Casimir inequalities for the spin-1 Heisenberg chain of corner-sharing hexagons

Each cell n ∈ ℤ has spins aₙ, bₙ, cₙ, dₙ and fₙ of length 1 (ħ = 1), and

H = Σₙ [aₙ·bₙ + aₙ·cₙ + dₙ·aₙ₊₁ + fₙ·aₙ₊₁ + bₙ·dₙ + cₙ·fₙ].

Bound the ground-state energy per cell, e, in exact rationals by adding angular momenta.

Bounds and percentage ranges are rounded outwards (lower ends down, upper ends up), but a fraction's decimal after ≈ is rounded to the nearest. The gap and percentages come from the printed bounds.

Averaged over n, let x = ⟨aₙ·bₙ + aₙ·cₙ + dₙ·aₙ₊₁ + fₙ·aₙ₊₁⟩/4 and y = ⟨bₙ·dₙ + cₙ·fₙ⟩/2, so that e = 4x + 2y. A block here is two groups of spins, with one coupling inside each and one between them. The pairs in a group of total length A add up to [A(A + 1) − Σs(s + 1)]/2, and groups of lengths A ≥ B have a scalar product in [−B(A + 1), AB]. A block's lowest level, averaged over its images under the lattice's symmetries, is a linear inequality on the means, and a linear program combines these.

Single bonds give x ≥ −2 and y ≥ −2, so e ≥ −8 − 4 = −12.

Blocks of three spins:
- a₁·(b₁ + c₁) ≥ −1×(2 + 1), so x ≥ −3/2 (the last optimum had −2).
- b₁·(a₁ + d₁) ≥ −1×(2 + 1), so x + y ≥ −3 (was −4).
Then e = 2x + 2(x + y) ≥ −3 − 6 = −9. An optimal point is x = −3/2, y = −3/2.

Blocks of four spins:
- a₂·(d₁ + f₁ + b₂) ≥ −1×(3 + 1), so x ≥ −4/3 (was −3/2).
Then e = 2x + 2(x + y) ≥ −8/3 − 6 = −26/3 ≈ −8.6667. An optimal point is x = −4/3, y = −5/3.

Blocks of five spins:
- a₂·(d₁ + f₁ + b₂ + c₂) ≥ −1×(4 + 1), so x ≥ −5/4 (was −4/3).
Then e = 2x + 2(x + y) ≥ −5/2 − 6 = −17/2 = −8.5. An optimal point is x = −5/4, y = −7/4. Such blocks of six gain nothing in x and y alone.

All two-group blocks of up to six among seven consecutive spins (ordered a₁, b₁, c₁, d₁, f₁, a₂, …), with 12 unknowns, stay at −17/2.

From above, take products of blocks in which two groups at full length are coupled to their least total spin. The projection theorem gives the moments, and a bond between blocks has their product. Periods of 1 and 2 cells were searched.
- Single spins, repeated every two cells: point a₁, d₁, f₁, b₂, c₂ up and b₁, c₁, a₂, d₂, f₂ down. Then x = −1 and y = −1, so e ≤ −6.
- Pairs: nothing lower was found.
- Up to five spins, repeated every two cells: couple d₁ + f₁ + b₂ + c₂ (spin 4) with a₂ to total spin 3, pointing down, so that, for example, ⟨d₁·a₂⟩ = −5/4, ⟨dᶻ₁⟩ = −15/16 and ⟨aᶻ₂⟩ = 3/4; likewise d₂ + f₂ + b₃ + c₃ with a₃, pointing up. Then x = −5/4 and y = −225/256, so e ≤ −865/128 ≈ −6.7578.

Numerically, weighted clusters of 8 spins certify e ≥ −7.932 (0.1 s for the best cluster tried), and a matrix-product state of bond dimension 32 certifies e ≤ −7.686 (2 s). The gap between the rational bounds −17/2 and −865/128 is 1.74, about 23% of |e| ≈ 7.686. By the numerical bounds, the rational lower bound's own error is 32 to 47% of that gap.

The matrix-product state has x = −1.151 and y = −1.541 (uncertified). Its excess over −17/2, which includes its own error, is the sum of each inequality's slack times its multiplier:

inequality | slack | multiplier | product
x ≥ −5/4 | 0.099 | 2 | 0.198
x + y ≥ −3 | 0.308 | 2 | 0.616

These products, from the rounded means, add up to 0.814.

With coupling J on the y bonds, e = 4x + 2Jy. The inequalities above give:

J | optimal x, y | e ≥
0 to 2 | −5/4, −7/4 | −5 − (7/2)J
2 to 4 | −1, −2 | −4 − 4J